Barta's bound for the XY model on an open chain of 12

For 12 spins 1/2, H = Σ (SᵢˣSⱼˣ + SᵢʸSⱼʸ) over 11 bonds: 1–2, 2–3, 3–4, 4–5, 5–6, 6–7, 7–8, 8–9, 9–10, 10–11, 11–12. Bound the lowest energy E with total Sᶻ = 0, and the step from E to the lowest energy with Sᶻ = 1.

Bounds are rounded outwards (lower ones down, upper ones up) unless marked “about”, and the stars' minima are rounded down. Errors and the step's range come from the printed bounds.

Rotating the sublattice {1,3,5,7,9,11} by π about z (Marshall) makes every exchange element −1/2, so E ≥ min Hψ/ψ for any ψ > 0 on the 924 configurations with 6 spins down. If a counts antiparallel bonds, ψ = 1 has Hψ/ψ = −0.5a. As a is at most 11 and averages 11×2×6×6/(12×11) = 6, −5.5 ≤ E ≤ −3.000.

Take ψ = tᵃ with t = 1.19. Exchanging an antiparallel bond's spins adds −½t^(the change in a) to the diagonal energy. The worst configuration at each a:
a | configurations | down spins of the worst | Hψ/ψ
11 | 2 | {1,3,5,7,9,11} | −½(2t⁻¹ + 9t⁻²) ≥ −4.019
10 | 10 | {2,3,5,7,9,11} | −½(t + 1 + t⁻¹ + 7t⁻²) ≥ −3.987
9 | 50 | {1,4,5,7,9,11} | −½(t² + t + 1 + t⁻¹ + 5t⁻²) ≥ −3.989
8 | 100 | {2,3,6,7,9,11} | −½(2t² + t + 1 + t⁻¹ + 3t⁻²) ≥ −3.991
7 | 200 | {1,4,5,8,9,11} | −½(3t² + t + 1 + t⁻¹ + t⁻²) ≥ −3.993
6 | 200 | {2,3,6,7,10,11} | −½(4t² + 2t) ≥ −4.023
5 | 200 | {1,2,5,6,9,10} | −½(5t²) ≥ −3.541
4 | 100 | {3,4,5,6,9,10} | −½(4t²) ≥ −2.833
3 | 50 | {1,2,3,4,7,8} | −½(3t²) ≥ −2.125
2 | 10 | {3…8} | −½(2t²) ≥ −1.417
1 | 2 | {1…6} | −½(t²) ≥ −0.709
So E ≥ −4.023. Raising t worsens the row a = 6, and lowering it a = 11. Numerically, those values of a hold 10% and 3.1% of the true state's weight.

For comparison, a star of d bonds with Sᶻ = m has its lowest level at −Δ/4 − ½√((d+1)²/4 + (Δ² − 1)m²) if |m| ≤ (d − 1)/2, where Δ = 0 is the zz coupling. Its polarized states, at Δd/4, lie higher. H is the sum of the stars of 1 and 2 bonds around {1,3,5,7,9,11}, with the minima −2/4 and −½√(1.5² − 1×0.5²), so E ≥ −0.5 − 5×0.708 = −4.04.

The eigenvector certifies −3.64812 ≤ E ≤ −3.64811. Barta's and Rayleigh's bounds, each optimized, with parameters counted after symmetry and errors relative to that upper end:
  tᵃ (1 parameter): −4.021 (10%) and −3.475 (4.7%)
  a factor per bond (6 parameters): −3.916 (7.3%) and −3.522 (3.5%)
  + pairs at distance 2 (11 parameters, 0.1 s): −3.910 (7.2%) and −3.601 (1.3%)
  + all pairs (30 parameters): −3.64812 (<0.001%) and −3.64811 (<0.001%)
Rayleigh's best t is about 1.388, and at its unrounded value Barta's bound is about −5.2.

With 5 spins down, such functions give [−3.52758, −3.52757]. So by them alone the step lies between −3.52758 + 3.64811 = 0.12053 and −3.52757 + 3.64812 = 0.12055. That sector's eigenvector certifies [−3.52758, −3.52757], and the two eigenvectors put the difference in [0.12053, 0.12055].